First stop band for sound in a laminate of five layers

Longitudinal waves cross an infinite laminate of period 1, obeying −(p u′)′ = λ w u with λ = (2πν)². Its layers have thicknesses d = 0.1, 0.15, 0.15, 0.15 and 0.45, moduli p = 2, 2, 10, 20 and 4, and densities w = 3, 1, 12, 12 and 5. Bound the frequencies ν₁ and ν₂ at the edges of the first gap.

Bounds are rounded outwards (lower ones down, upper ones up). Percentages come from the printed numbers, and those after “at least” are rounded down.

The edges are the two lowest antiperiodic eigenvalues λⱼ = 1/xⱼ, and by Hadamard's theorem the period's transfer matrix has (2 + tr T)/4 = Π(1 − λxⱼ). A layer with r = d/p, m = wd and φ² = λrm multiplies (u, pu′) by [[cos φ, r sin φ/φ], [−λm sin φ/φ, cos φ]]. The running product T is a power series with exact rational coefficients, shown here cut short and rounded:

through layer | r | m | T₁₁ | T₁₂ | T₂₁ | T₂₂
1 | 0.05 | 0.3 | 1 − 0.0075λ + 9.3750×10⁻⁶λ² | 0.05 − 0.000125λ | −0.3λ + 0.00075λ² | 1 − 0.0075λ + 9.3750×10⁻⁶λ²
2 | 0.075 | 0.15 | 1 − 0.035625λ + 0.00015527λ² | 0.125 − 0.0011094λ | −0.45λ + 0.0038438λ² | 1 − 0.020625λ + 8.9648×10⁻⁵λ²
3 | 0.015 | 1.8 | 1 − 0.055875λ + 0.00075462λ² | 0.14 − 0.0031738λ | −2.25λ + 0.082144λ² | 1 − 0.259125λ + 0.0034078λ²
4 | 0.0075 | 1.8 | 1 − 0.0795λ + 0.0017934λ² | 0.1475 − 0.0060791λ | −4.05λ + 0.20196λ² | 1 − 0.517875λ + 0.011444λ²
5 | 0.1125 | 2.25 | 1 − 0.66169λ + 0.056467λ² | 0.26 − 0.087754λ | −6.3λ + 0.98833λ² | 1 − 0.97631λ + 0.10734λ²

The full, unrounded product has
(2 + tr T)/4 ≈ 1 − 0.4095 λ + 0.04095074 λ² − 0.001469132 λ³ + 2.746497×10⁻⁵ λ⁴ − 3.163906×10⁻⁷ λ⁵ + …

The xⱼ are the Green's operator's eigenvalues, all positive, and Newton's identities give its traces sₙ = Σ xⱼⁿ:
s₁ = Σr Σm/4 = 0.26×6.3/4 = 0.4095
s₂ ≈ 0.4095 s₁ − 0.04095074 × 2 ≈ 0.08578877
s₃ ≈ 0.4095 s₂ − 0.04095074 s₁ + 0.001469132 × 3 ≈ 0.02276857
s₄ ≈ 0.4095 s₃ − 0.04095074 s₂ + 0.001469132 s₁ − 2.746497×10⁻⁵ × 4 ≈ 0.006302365
s₅ ≈ 0.4095 s₄ − 0.04095074 s₃ + 0.001469132 s₂ − 2.746497×10⁻⁵ s₁ + 3.163906×10⁻⁷ × 5 ≈ 0.001764799

Since x₁ ≤ s₁, ν₁ ≥ 0.248 (Lyapunov, Krein). The ratio sₙ/sₙ₋₁ bounds x₁ from below, being a weighted mean of the xⱼ. Likewise the roots of (s₃ − xs₂)(s₅ − xs₄) = (s₄ − xs₃)² are Ritz values, and bound x₁ and x₂ from below. From these s₂ to s₅, x² − 0.355011x + 0.0207572 ≈ 0, so x₁ ≥ 0.28119 and x₂ ≥ 0.0738. Each leaves less of s₅ for the other: x₁⁵ + x₂⁵ ≤ s₅, with x₂ ≤ x₁, gives x₁ ≤ 0.28134 and x₂ ≤ 0.0928. The exact traces confirm all four. Without rounding, in terms of ν = 1/(2π√x), and ending at other traces, against a true gap of about 0.26407 (uncertified, from the roots of 2 + tr T):

last trace | ν₁ | ν₂ | share of the gap proved
1 | ≥ 0.248 | ≥ 0.351 | none
2 | [0.294, 0.348] | ≥ 0.351 | 1.14%
3 | [0.2989, 0.3090] | ≥ 0.398 | 33.7%
4 | [0.2998, 0.3014] | [0.447, 0.790] | 55.1%
5 | [0.300057, 0.300136] | [0.523, 0.586] | 84.4%
6 | [0.3000738, 0.3000771] | [0.556, 0.567] | 96.9%
7 | [0.3000745, 0.3000748] | [0.5628, 0.5646] | 99.5%
8 | [0.3000746, 0.3000747] | [0.56394, 0.56421] | 99.9%
9 | [0.3000746, 0.3000747] | [0.564110, 0.564152] | 99.99%

Nine traces take 32 ms and forbid 0.3000747 < ν < 0.564110, a band 61% as wide as its central frequency. By their upper bounds, the two edges supply at least 68% and 19% of s₁, and 97% and 2.2% of s₃. The travel time is Σ√(rm) ≈ 0.1225 + 0.1061 + 0.1643 + 0.1162 + 0.5031, so Bragg's condition gives ν ≈ 0.494, inside the gap.